Density-matrix conditions for a cuboctahedron in the Hubbard model

The 12 sites have one orbital each, and the 24 bonds are 1–2–3, 4–5, 6–7, 8–9–10, 11–12, 1–3, 1–4, 1–5, 2–6, 2–8, 3–9, 3–10, 4–6, 4–7, 5–10, 5–12, 6–8, 7–11, 7–12, 8–11, 9–11 and 10–12. The Hamiltonian is H = −t Σ hᵢⱼ + U Σ nᵢ↑nᵢ↓, where hᵢⱼ = Σσ (c†ᵢσ cⱼσ + h.c.) hops along a bond. Here t = 1 and U = 8, so energies are in units of t.

We bound E₀, the lowest energy of this finite lattice model with eight electrons and any spin, by minimizing ⟨H⟩ under conditions that every two-electron density matrix obeys. The dual solutions are verified in interval arithmetic.

Bounds are rounded outwards (lower ones down, upper ones up). Gaps, gains and their percentages come from the printed numbers.

The one-electron levels are −4, −2 (three times), 0 (three times) and 2 (five times), so eight free electrons close a shell below a gap of 2.000. The best determinant found, which breaks spin symmetry with |n↑ − n↓| up to 0.62, gives E₀ ≤ −10.802 and a Lanczos vector of spin 0 over 245,025 determinants gives E₀ ≤ −14.071, a correlation energy of 3.269.

Averaged over spin rotations and the 48 permutations of the sites that preserve H, the one- and two-electron density matrices have 163 distinct entries, which fix ⟨H⟩ and are tied by ⟨Σnᵢ⟩ = 8 and ⟨c†c(Σnᵢ − 8)⟩ = 0. Condition D asks for ⟨A†A⟩ ≥ 0 for every combination A of products cc, which gives blocks of 78 singlet and 66 triplet pairs. Alone, it lets all 28 electron pairs take the ground state of two electrons with the one-body terms divided by 7. That energy is at least −1.0683 for a singlet and −0.8572 for a triplet, so E₀ ≥ 28×(−1.0683) = −29.9124. This puts 7.32 electrons in one orbital.

Q does the same for c†c†, and G for c†c less a constant, with 144 charge and 144 spin operators. T1 and T2 ask for ⟨A†A + AA†⟩ ≥ 0 with A made of ccc or of c†cc, in which three-electron terms cancel. Here their terms lie on at most two sites or on one of the 56 connected triples. Symmetry splits the blocks further.

conditions | largest block | seconds | E₀ ≥ | gap/correlation energy
DQ | 18 | 0.2 | −17.830 | 115%
DG | 24 | 0.4 | −15.222 | 35%
DQG | 24 | 0.5 | −15.088 | 31%
DQG + T1 | 35 | 0.6 | −14.998 | 28%
DQG + T2 terms within a bond | 24 | 0.5 | −15.087 | 31%
DQG + T2 terms on any two sites | 66 | 0.8 | −15.025 | 29%
DQG + T1 + T2 | 108 | 4.5 | −14.710 | 20%

The optima found violate the missing conditions by these lowest eigenvalues, for A with a unit vector of coefficients over distinct products of spin orbitals.

optimum | Q (singlet, triplet) | G (charge, spin) | T1 (spin ½, 3/2) | T2 (spin ½, 3/2)
D | −2.7, −2.7 | −2.4, −22 | −2.5, −1.5 | −9.0, −8.6
DQ | imposed | −0.24, −0.38 | −0.064, −0.012 | −0.33, −0.31
DG | −0.056, ≥ 0 | imposed | −0.038, ≥ 0 | −0.042, −0.014
DQG | imposed | imposed | −0.020, ≥ 0 | −0.040, −0.017
DQG + T1 | imposed | imposed | imposed | −0.032, −0.014

A most violated T2 operator at the DQG optimum has 2%, 81% and 17% of its weight on one, two and three sites. Of the 0.378 that T1 and T2 gain together, T1 alone brings 24% and T2 within bonds 0.3%. Taking one block out of DQG lowers its unrounded bound by 3.078 for D's singlets, 0.763 for G's spin block, 0.134 for Q's singlets, 0.094 for D's triplets and 0.041 for G's charge block, and by under 0.001 for Q's triplets. Some of the uncertified optimal moments compare with the symmetry-averaged trial state's as follows.

moment | DQ | DQG | all five | trial state
⟨n₁↑n₁↓⟩ | 0.004 | 0.017 | 0.022 | 0.029
⟨h₁₂⟩ | 0.761 | 0.698 | 0.701 | 0.702
⟨S₁·S₂⟩ | −0.177 | −0.090 | −0.098 | −0.100
natural occupation 3 | 1.848 | 1.686 | 1.696 | 1.739
natural occupation 4 | 1.848 | 1.686 | 1.696 | 1.739
natural occupation 5 | 0.077 | 0.204 | 0.201 | 0.164
natural occupation 6 | 0.077 | 0.204 | 0.201 | 0.164

As the electron number N varies, the first three rungs give these lower bounds.

N | best determinant | trial spin | E₀ ≤ | DQ | DG | DQG | last gap/correlation energy
4 | −10.153 | 1 | −10.993 | −11.626 | −11.237 | −11.231 | 28%
5 | −11.333 | 3/2 | −12.568 | −13.481 | −12.922 | −12.875 | 25%
6 | −11.285 | 1 | −13.236 | −15.097 | −14.115 | −13.977 | 38%
7 | −11.176 | 1/2 | −13.761 | −16.604 | −14.891 | −14.694 | 36%
8 | −10.802 | 0 | −14.071 | −17.830 | −15.222 | −15.088 | 31%
9 | −9.752 | 1/2 | −12.546 | −17.763 | −14.776 | −14.627 | 74%
10 | −8.602 | 0 | −11.009 | −16.937 | −13.581 | −13.396 | 99%